Free energy of the spin-½ anisotropic XY ferromagnet in a field on the Lieb lattice at T = 6

The infinite Lieb lattice has sites A, B and C in each cell (x,y). The bonds are A–B, A–B(−1,0), A–C, A–C(0,−1) and their translates, where a bare letter means cell 0. Each site has Pauli matrices X, Y, Z, and H is the sum of −2 XᵢXⱼ − YᵢYⱼ over bonds and −Zᵢ over sites. Bound f = −T ln tr e^(−H/T) per site.

Bounds are rounded outwards (lower ones down, upper ones up). Gaps and their scale Δ come from the printed numbers, and Δ is rounded up.

Cover the lattice with copies of a tile of N sites. The product of their Gibbs states gives Nf ≤ −T ln tr e^(−H_tile/T) + ⟨cut bonds⟩ (Gibbs–Bogoliubov). For a lower bound, put bonds related by H's symmetries in one class, and divide each coupling in the tile by the share of its class that the tiles keep. H is then the mean of that tiling's symmetric images, and as f is concave in H, Nf is at least the scaled tile's free energy.

The tile 1 = A, 2 = B, 3 = C has these levels.
even number of ↓: on ↑↑↑, ↑↓↓, ↓↑↓, ↓↓↑, [−3, 0, −1, −1; 0, 1, −3, −3; −1, −3, 1, 0; −1, −3, 0, 1] gives −4.177, −2.187, 1, 5.364
odd number of ↓: on ↑↑↓, ↑↓↑, ↓↑↑, ↓↓↓, [−1, 0, −3, −1; 0, −1, −3, −1; −3, −3, −1, 0; −1, −1, 0, 3] gives −5.364, −1, 2.187, 4.177
With them unrounded, the trace is e^(0.89) + e^(0.70) + e^(0.36) + e^(1/6) + e^(−1/6) + … ≈ 9.521, and the cut bonds average zero, so f ≤ −4.5069. Scaling 1–2, 1–3 by 2 makes the trace e^(1.63) + e^(1.38) + e^(0.42) + e^(1/6) + e^(−1/6) + … ≈ 13.751, so f ≥ −5.2423.

These are the bounds from the most compact tiles found, with times that leave out that search.
N | bonds kept | f ≥ | f ≤ | time
3 | 2 of 4 | −5.2423 | −4.5069 | 0.01 s
6 | 5 of 8 | −5.0528 | −4.5711 | 0.02 s
9 | 8 of 12 | −5.0055 | −4.5925 | 0.1 s

Now order the sites by y, then x, then letter. Give each a shield, a few earlier sites, and let h be its bonds to earlier sites plus its field. By strong subadditivity, f is at least the mean over sites of ⟨h⟩ − T[S(site and shield) − S(shield)]. Each term alone is at least −T ln λmax(R), where R is e^(−h/T) traced over the site.
A has the earlier neighbours B(−1,0), C(0,−1), and R has eigenvalues 2.028, 2.144, 2.496, 2.612. Its shield then grows by C(1,−1), C(−1,0).
B has the earlier neighbour A, and R has eigenvalues 2.164, 2.176. Its shield then grows by C(1,−1), C(2,−1), C(3,−1).
C has the earlier neighbour A, and R has eigenvalues 2.164, 2.176. Its shield then grows by C(−1,0), C(−2,0), B.
So −2 ln(2.612 × 2.176 × 2.176) gives f ≥ −5.04. The Markov entropy decomposition instead minimizes that mean over density matrices that agree wherever their images under H's symmetries overlap, with shields grown to k sites. Its gap to the best tiling's f ≤ −4.5925 is given relative to Δ = 0.615, the most that the best lower bound lets f lie below −T ln 2.
k | unknown averages | f ≥ | gap/Δ | time
1 | 13 | −4.8896 | 48% | 0.1 s
2 | 33 | −4.8042 | 34% | 0.1 s
3 | 145 | −4.7756 | 30% | 0.2 s
4 | 623 | −4.7735 | 29% | 2 s

These are some uncertified averages in the density matrices that attain those bounds, with a dash where none of them holds the sites.
average | k = 1 | k = 2 | k = 4
⟨XX⟩ on A, B | 0.396 | 0.358 | 0.315
⟨YY⟩ on A, B | 0.153 | 0.136 | 0.154
⟨Z⟩ on A | 0.127 | 0.126 | 0.130
⟨Z⟩ on B | 0.142 | 0.146 | 0.147
⟨XX⟩ on B(−1,0), C(0,−1) | 0.834 | 0.303 | 0.102
⟨XX⟩ on A, C(1,−1) | – | 0.741 | 0.050
⟨XX⟩ on C, C(−1,0) | – | 0.269 | 0.025

For comparison, the high-temperature series −T ln 2 − (23/6)T⁻¹ + (311/36)T⁻³ is no bound. It is set beside the bounds on f here.
T | k = 3 ≥ | tiles ≤ | series
24 | −16.796 | −16.748 | −16.795
12 | −8.635 | −8.541 | −8.632
6 | −4.776 | −4.592 | −4.758
3 | −3.232 | −2.859 | −3.037
3/2 | −2.933 | −2.250 | −1.036